Weighted Anderson clusters for a spin-(½, 1, 1) Heisenberg strip with three sites, one square and one pendant spin per cell

Each cell n ∈ ℤ has spins aₙ, bₙ and cₙ of lengths ½, 1 and 1 (ħ = 1), and

H = Σₙ [0.5 (aₙ·bₙ + aₙ·bₙ₊₁ + bₙ·aₙ₊₁) + bₙ·cₙ].

Bound the ground-state energy per cell, e, by sharing each coupling among its copies in a finite cluster, equally and then optimally.

Gaps and percentage ranges come from the printed, rounded bounds, and the ranges are rounded outwards (lower ends down, upper ends up).

If the translates of K add up to H, then e is at least K's lowest level. All bounds are verified and rounded outwards. On the consecutive sites a₁, b₁, c₁, a₂, b₂ (written a₁…b₂), equal shares give

K = (1/4) (a₁·b₁ + a₂·b₂) + (1/2) (a₁·b₂ + b₁·a₂) + b₁·c₁.

For total spin 0, with a₁ + b₁ and a₁ + b₁ + c₁ of lengths (½, ½), (3/2, ½), (½, 3/2) or (3/2, 3/2), the matrix is [[−35/18, 11√2/18, −5√2/18, √10/9], [11√2/18, −139/72, −1/9, −√5/18], [−5√2/18, −1/9, 29/72, 7√5/18], [√10/9, −√5/18, 7√5/18, −37/36]]. The sectors of K begin at −2.9095 for total spin 0 (4 multiplets), −2.641 for 1 (9), −1.887 for 2 (8), −0.519 for 3 (4) and 1.75 for 4 (1). The lowest is a root of 512λ⁴ + 2304λ³ + 2024λ² − 1610λ − 1761. So e ≥ −2.910.

The lowest multiplet has ⟨a₁·b₁⟩ = −0.29 and ⟨a₂·b₂⟩ = −0.89. To first order, moving part of a positive coupling to a copy with a higher mean raises the level. Optimizing and rounding gives

K = 0.6 a₁·b₁ − 0.1 a₂·b₂ + 0.5 a₁·b₂ + 0.5 b₁·a₂ + b₁·c₁.

The sectors of K begin at −2.745 for total spin 0, −2.751 for 1, −2.252 for 2, −0.693 for 3 and 1.75 for 4. So e ≥ −2.751. This cluster's −2.748 in the table below uses the shares before rounding.

Matrix-product states of bond dimension χ give e ≤ −2.293 (χ = 2), −2.440 (χ = 4), −2.472 (χ = 8) and −2.473 (χ = 16 to 48). For 8 of the 13 clusters tried, picked by their results, the table has the lower bound with equal shares, that level's total spin, and the bound with optimized shares. A gap is the distance to −2.473 as a fraction of |e| ≈ 2.473.

cluster | spins | states | equal shares | total spin | gap | optimized | gap | time
a₁…b₂ | 5 | 108 | −2.910 | 0 | 18% | −2.748 | 11% | 0.01 s
a₁…c₂ | 6 | 324 | −2.636 | 1 | 6.6% | −2.636 | 6.6% | 0.01 s
a₁…a₃ | 7 | 648 | −2.568 | 3/2 | 3.8% | −2.525 | 2.1% | 0.06 s
b₁…b₃ | 7 | 972 | −2.882 | 0 | 17% | −2.704 | 9.3% | 0.05 s
c₁…c₃ | 7 | 972 | −2.636 | degenerate | 6.6% | −2.636 | 6.6% | 0.01 s
a₁…b₃ | 8 | 1944 | −2.666 | ½ | 7.8% | −2.524 | 2.1% | 0.2 s
a₁…c₃ | 9 | 5832 | −2.546 | 3/2 | 3.0% | −2.518 | 1.8% | 0.2 s
a₁…a₄ | 10 | 11664 | −2.524 | 2 | 2.1% | −2.503 | 1.2% | 0.6 s

So −2.503 ≤ e ≤ −2.473. The lower bound comes from the row a₁…a₄, whose shares are listed below. The cluster b₁…b₃, which cuts a₁·b₁, a₀·b₁, a₁·b₂ on the left and a₃·b₄, b₃·a₄, b₃·c₃ on the right, leaves an optimized gap of 0.231, which is 4.4 times the 0.052 of a₁…a₃, which cuts a₀·b₁, b₀·a₁ on the left and a₃·b₃, a₂·b₃, a₃·b₄ on the right. On a₁…b₃ optimizing gains 0.142. With the rest kept equal, reweighting aₙ·bₙ, aₙ·bₙ₊₁ and bₙ·aₙ₊₁ alone recovers 74% of the unrounded gain; bₙ·cₙ alone, 5% (separate gains need not add up).

On a₁…a₄, the rounded shares below, listed from left to right, prove e ≥ −2.503. At the optimum, some state of the lowest level gives all copies of a term one mean. The means are uncertified.

term | copies' means at equal shares | new shares | common mean at the optimum | trial state
aₙ·bₙ | −0.48, −0.48, −0.53 | 0.04, 0.25, 0.21 | −0.516 | −0.507
aₙ·bₙ₊₁ | −0.65, −0.59 | 0.21, 0.29 | −0.552 | −0.487
bₙ·aₙ₊₁ | −0.44, −0.53, −0.57 | 0.1, 0.21, 0.19 | −0.527 | −0.487
bₙ·cₙ | −1.82, −1.65, −1.65 | 0.08, 0.45, 0.47 | −1.705 | −1.733

The classical energy is −1.75, so fluctuations deepen it by 41.3 to 43.1%. Linear spin-wave theory gives −2.3936, above [−2.503, −2.473].

With coupling J on bₙ·cₙ, the cluster a₁…b₂ has these rounded best shares. The upper bounds use χ ≤ 16.

J | equal-share bound | shares of aₙ·bₙ | e ≥ | e ≤
0.25 | −1.565 | 11/24, 1/24 | −1.542 | −1.274
0.5 | −1.993 | 0.65, −0.15 | −1.913 | −1.645
1.5 | −3.867 | 0.6, −0.1 | −3.690 | −3.365
2 | −4.841 | 0.55, −0.05 | −4.632 | −4.293